Which solvable potential comes closest to the arctan-regularized Coulomb potential?

In the continuum in three dimensions, H = −½∇² + V(r) in atomic units, with V(r) = −arctan(0.25r)/r. With n radial nodes, bound the levels (n = 1, ℓ = 0), (n = 0, ℓ = 2), (n = 1, ℓ = 1) and (n = 2, ℓ = 0) by pointwise comparison with solvable potentials. Errors, in brackets, are relative to the binding energy.

Bounds are rounded outwards (lower ones down, upper ones up). Errors and the gap come from the printed numbers.

Let U be V plus the centrifugal term. If U − W ≥ c everywhere, min–max puts each level above c plus W's level, and U − W ≤ c puts it below. Each c is proved in interval arithmetic, for rounded parameters. Only some of the forms tried are listed. On each side the last is the best, leaving aside any that barely improves on a simpler one. Errors are measured from the middle of the node count's interval.

For n = 1, ℓ = 0, U = −arctan(0.25r)/r, and a validated node count gives −0.08127 < E < −0.08126.
- The Coulomb form, W = ½[s(s − 1)/r² − b/r], has the level ½[−b²/(2n + 2s)²]. With s = 1 and b = 1.19: W = −0.595/r and U − W ≥ −0.06532, tightest at r ≈ 6.7. Adding ½[−(1.19/4)²] ≈ −0.04425 gives E ≥ −0.1096 (35%).
- The Pöschl–Teller form, W = ½[α²s(s − 1)/sinh²(αr) − α²b(b + 1) sech²(αr)], has the level ½[−α²(b − s − 2n)²] if b > s + 2n. With α = 0.12, s = 0.95 and b = 4.3: W = −0.000342/sinh²(0.12r) − 0.164088 sech²(0.12r) and U − W ≥ −0.07122, tightest at r ≈ 1.9 and 13. Adding ½[−(0.12·1.35)²] ≈ −0.01312 gives E ≥ −0.0844 (3.9%).
- From below, the search found no gain from moving s away from 1 in the Coulomb form.
- Pöschl–Teller, with α = 0.06, s = 1 and b = 9.15: W = −0.1671705 sech²(0.06r) and U − W ≤ 0.0002, tightest at r ≈ 11 and ∞. Adding ½[−(0.06·6.15)²] ≈ −0.06808 gives E ≤ −0.0678 (17%).
- Kratzer, with s = 2.97 and b = 2.94: W = 2.92545/r² − 1.47/r and U − W ≤ 0.00013, tightest at r ≈ 6.6 and ∞. Adding ½[−(2.94/7.94)²] ≈ −0.06855 gives E ≤ −0.0684 (16%).
- The trigonometric Rosen–Morse form, W = ½[s(s − 1)α²/sin²(αr) − bα cot(αr)], has the level ½[−b²/(2n + 2s)² + α²(n + s)²] inside a wall at π/α. With α = 0.085, s = 1.78 and b = 1.32: W = 0.005015595/sin²(0.085r) − 0.0561 cot(0.085r) and U − W ≤ −0.07566, tightest at r ≈ 2.5 and 14. Adding ½[0.2363² − (1.32/5.56)²] ≈ −0.00026 gives E ≤ −0.0759 (6.6%).
The gap is 10%. This is how far the two best curves lie from U:
r | 1.7 | 6.2 | 12 | 16 | 21
probability inside r | 2% | 15% | 50% | 83% | 98%
Pöschl–Teller, below | 0.0004 | 0.0094 | 0.0003 | 0.0019 | 0.0096
trigonometric Rosen–Morse, above | 0.0171 | 0.0087 | 0.0009 | 0.0004 | 0.0076

For n = 0, ℓ = 2, U = −arctan(0.25r)/r + 3/r², and a validated node count gives −0.070034 < E < −0.070033.
- Coulomb, with s = 3 and b = 1.73: W = 3/r² − 0.865/r and U − W ≥ −0.03257, tightest at r ≈ 10. Adding ½[−(1.73/6)²] ≈ −0.04157 gives E ≥ −0.0742 (5.9%).
- Pöschl–Teller, with α = 0.088, s = 2.6 and b = 4.72: W = 0.01610752/sinh²(0.088r) − 0.1045378048 sech²(0.088r) and U − W ≥ −0.05339, tightest at r ≈ 6.7 and 15. Adding ½[−(0.088·2.12)²] ≈ −0.017402 gives E ≥ −0.07080 (1.1%).
- Pöschl–Teller, with α = 0.057, s = 3 and b = 9.32: W = 0.009747/sinh²(0.057r) − 0.1562483088 sech²(0.057r) and U − W ≤ 0.00004, tightest at r ≈ 12 and ∞. Adding ½[−(0.057·6.32)²] ≈ −0.06489 gives E ≤ −0.0648 (7.5%).
- Kratzer, with s = 4.11 and b = 3.06: W = 6.39105/r² − 1.53/r and U − W ≤ 0.000083, tightest at r ≈ 9.4 and ∞. Adding ½[−(3.06/8.22)²] ≈ −0.069290 gives E ≤ −0.06920 (1.2%).
- Trigonometric Rosen–Morse, with α = 0.031, s = 3.82 and b = 2.56: W = 0.0051761382/sin²(0.031r) − 0.03968 cot(0.031r) and U − W ≤ −0.020661, tightest at r ≈ 15. Adding ½[0.11842² − (2.56/7.64)²] ≈ −0.049127 gives E ≤ −0.06978 (0.36%).

For n = 1, ℓ = 1, U = −arctan(0.25r)/r + 1/r², and a validated node count gives −0.06105 < E < −0.06104.
- Coulomb, with s = 2 and b = 1.74: W = 1/r² − 0.87/r and U − W ≥ −0.03208, tightest at r ≈ 10. Adding ½[−(1.74/6)²] ≈ −0.04205 gives E ≥ −0.0742 (22%).
- Pöschl–Teller, with α = 0.089, s = 1.72 and b = 5.34: W = 0.0049046832/sinh²(0.089r) − 0.1340851038 sech²(0.089r) and U − W ≥ −0.0528, tightest at r ≈ 4.2 and 18. Adding ½[−(0.089·1.62)²] ≈ −0.01039 gives E ≥ −0.0632 (3.5%).
- Pöschl–Teller, with α = 0.047, s = 2 and b = 10.7: W = 0.002209/sinh²(0.047r) − 0.138272355 sech²(0.047r) and U − W ≤ 0.00064, tightest at r ≈ 14 and ∞. Adding ½[−(0.047·6.7)²] ≈ −0.04958 gives E ≤ −0.0489 (20%).
- Kratzer, with s = 3.48 and b = 3.04: W = 4.3152/r² − 1.52/r and U − W ≤ 0, tightest at r ≈ 8.8 and ∞. Adding ½[−(3.04/8.96)²] ≈ −0.05756 gives E ≤ −0.0575 (5.8%).
- Trigonometric Rosen–Morse, with α = 0.039, s = 2.91 and b = 2.24: W = 0.00422693505/sin²(0.039r) − 0.04368 cot(0.039r) and U − W ≤ −0.03051, tightest at r ≈ 4.6 and 19. Adding ½[0.15249² − (2.24/7.82)²] ≈ −0.02940 gives E ≤ −0.0599 (1.9%).

For n = 2, ℓ = 0, U = −arctan(0.25r)/r, and a validated node count gives −0.05168 < E < −0.05167.
- Coulomb, with s = 1 and b = 1.74: W = −0.87/r and U − W ≥ −0.03208, tightest at r ≈ 10. Adding ½[−(1.74/6)²] ≈ −0.04205 gives E ≥ −0.0742 (44%).
- Pöschl–Teller, with α = 0.09, s = 0.89 and b = 6.09: W = −0.000396495/sinh²(0.09r) − 0.174871305 sech²(0.09r) and U − W ≥ −0.05056, tightest at r ≈ 2.1 and 21. Adding ½[−(0.09·1.2)²] ≈ −0.00583 gives E ≥ −0.0564 (9.1%).
- Pöschl–Teller, with α = 0.037, s = 1 and b = 12.4: W = −0.11373652 sech²(0.037r) and U − W ≤ 0.00018, tightest at r ≈ 19 and ∞. Adding ½[−(0.037·7.4)²] ≈ −0.03748 gives E ≤ −0.0373 (28%).
- Kratzer, with s = 3.12 and b = 3.04: W = 3.3072/r² − 1.52/r and U − W ≤ 0.00001, tightest at r ≈ 8.8 and ∞. Adding ½[−(3.04/10.24)²] ≈ −0.04407 gives E ≤ −0.0440 (15%).
- Trigonometric Rosen–Morse, with α = 0.041, s = 2.15 and b = 1.91: W = 0.00207813625/sin²(0.041r) − 0.039155 cot(0.041r) and U − W ≤ −0.03552, tightest at r ≈ 3.2 and 24. Adding ½[0.17015² − (1.91/8.3)²] ≈ −0.01200 gives E ≤ −0.0475 (8.1%).

By these comparisons, the step from (n = 1, ℓ = 0) up to (n = 0, ℓ = 2) is between 0.0051 and 0.0147, which proves their order.